A quadrilateral in the magnetic field B = 2

The vertices are (1, 0), (5, 2), (3, 4) and (0, 2). Bound the lowest eigenvalue λ₁ of the continuum (−i∇ − A)², with curl A = B and hard walls.

Bounds, including that on |A|, are rounded outwards (lower ones down, upper ones up). Percentages come from the printed bounds.

The flux is 2×10/2π = 3.18 quanta. Take A = B(0.2x − 0.6y + 0.7, 0.4x − 0.2y − 0.6).

corner | A/B | squared
(1, 0) | (0.9, −0.2) | 0.85
(5, 2) | (0.5, 1) | 1.25
(3, 4) | (−1.1, −0.2) | 1.25
(0, 2) | (−0.5, −1) | 1.25

So |A| ≤ 1.12B, and by the triangle inequality no √λₙ moves faster than 1.12 per unit of B. If the bound so carried for level n exceeds Ritz value n − 1, Lehmann–Goerisch restores tight lower bounds below n. Each step thus spends at least one level. At B = 0, where Lehmann–Goerisch starts the chain from Liu's bound on a higher level, 2.2239 ≤ λ₁ ≤ 2.2240. Each row carries one bound to the next field, checks it against the Ritz value below it, and encloses λ₁ there.

at the old B | new B | carried bound | Ritz | λ₁
λ₂₂ ≥ 34.05 | 0.04 | (√34.05 − 0.0448)² ≥ 33.52 | λ₂₁ ≤ 32.18 | 2.224 to 2.225
λ₂₀ ≥ 31.25 | 0.06 | (√31.25 − 0.0224)² ≥ 31.00 | λ₁₉ ≤ 30.23 | 2.224 to 2.225
λ₁₉ ≥ 29.84 | 0.12 | (√29.84 − 0.0672)² ≥ 29.11 | λ₁₈ ≤ 28.45 | 2.225 to 2.226
λ₁₇ ≥ 27.59 | 0.28 | (√27.59 − 0.1792)² ≥ 25.73 | λ₁₆ ≤ 25.50 | 2.235 to 2.236
λ₁₆ ≥ 25.32 | 0.32 | (√25.32 − 0.0448)² ≥ 24.87 | λ₁₅ ≤ 24.50 | 2.238 to 2.239
λ₁₅ ≥ 24.36 | 0.36 | (√24.36 − 0.0448)² ≥ 23.91 | λ₁₄ ≤ 23.57 | 2.242 to 2.243
λ₁₄ ≥ 23.37 | 0.54 | (√23.37 − 0.2016)² ≥ 21.46 | λ₁₃ ≤ 21.23 | 2.265 to 2.266
λ₁₃ ≥ 21.01 | 0.6 | (√21.01 − 0.0672)² ≥ 20.39 | λ₁₂ ≤ 20.10 | 2.274 to 2.275
λ₁₂ ≥ 20.01 | 0.78 | (√20.01 − 0.2016)² ≥ 18.24 | λ₁₁ ≤ 18.03 | 2.309 to 2.310
λ₁₁ ≥ 17.94 | 0.86 | (√17.94 − 0.0896)² ≥ 17.18 | λ₁₀ ≤ 17.12 | 2.328 to 2.329
λ₁₀ ≥ 16.98 | 1.02 | (√16.98 − 0.1792)² ≥ 15.53 | λ₉ ≤ 15.30 | 2.370 to 2.371
λ₉ ≥ 15.28 | 1.1 | (√15.28 − 0.0896)² ≥ 14.58 | λ₈ ≤ 14.51 | 2.393 to 2.394
λ₈ ≥ 14.40 | 1.28 | (√14.40 − 0.2016)² ≥ 12.91 | λ₇ ≤ 12.83 | 2.452 to 2.453
λ₇ ≥ 12.79 | 1.58 | (√12.79 − 0.336)² ≥ 10.49 | λ₆ ≤ 10.43 | 2.569 to 2.570
λ₆ ≥ 10.41 | 1.74 | (√10.41 − 0.1792)² ≥ 9.285 | λ₅ ≤ 9.170 | 2.641 to 2.642
λ₅ ≥ 9.162 | 1.86 | (√9.162 − 0.1344)² ≥ 8.366 | λ₄ ≤ 8.234 | 2.698 to 2.699
λ₄ ≥ 8.229 | 2 | (√8.229 − 0.1568)² ≥ 7.353 | λ₃ ≤ 5.980 | 2.77028 to 2.77029

After 17 steps with 516 quintic functions (2.6 s), 2.77028 ≤ λ₁ ≤ 2.77029, a width of 0.0018% of the magnetic shift, which is about 2.77029 − 2.2239 = 0.54639. Also 4.018 ≤ λ₂ ≤ 4.019 and 5.979 ≤ λ₃ ≤ 5.980. The Landau bound λ₁ ≥ B reaches 72% of λ₁, and the diamagnetic bound, which is the field-free 2.2239, reaches 80%. Uncertified, the field-free state has the position covariance C ≈ [0.449, 0.133; 0.133, 0.273], so its shift B² det C/tr C ≈ 0.581 in the best linear gauge is 1.06 times the true one.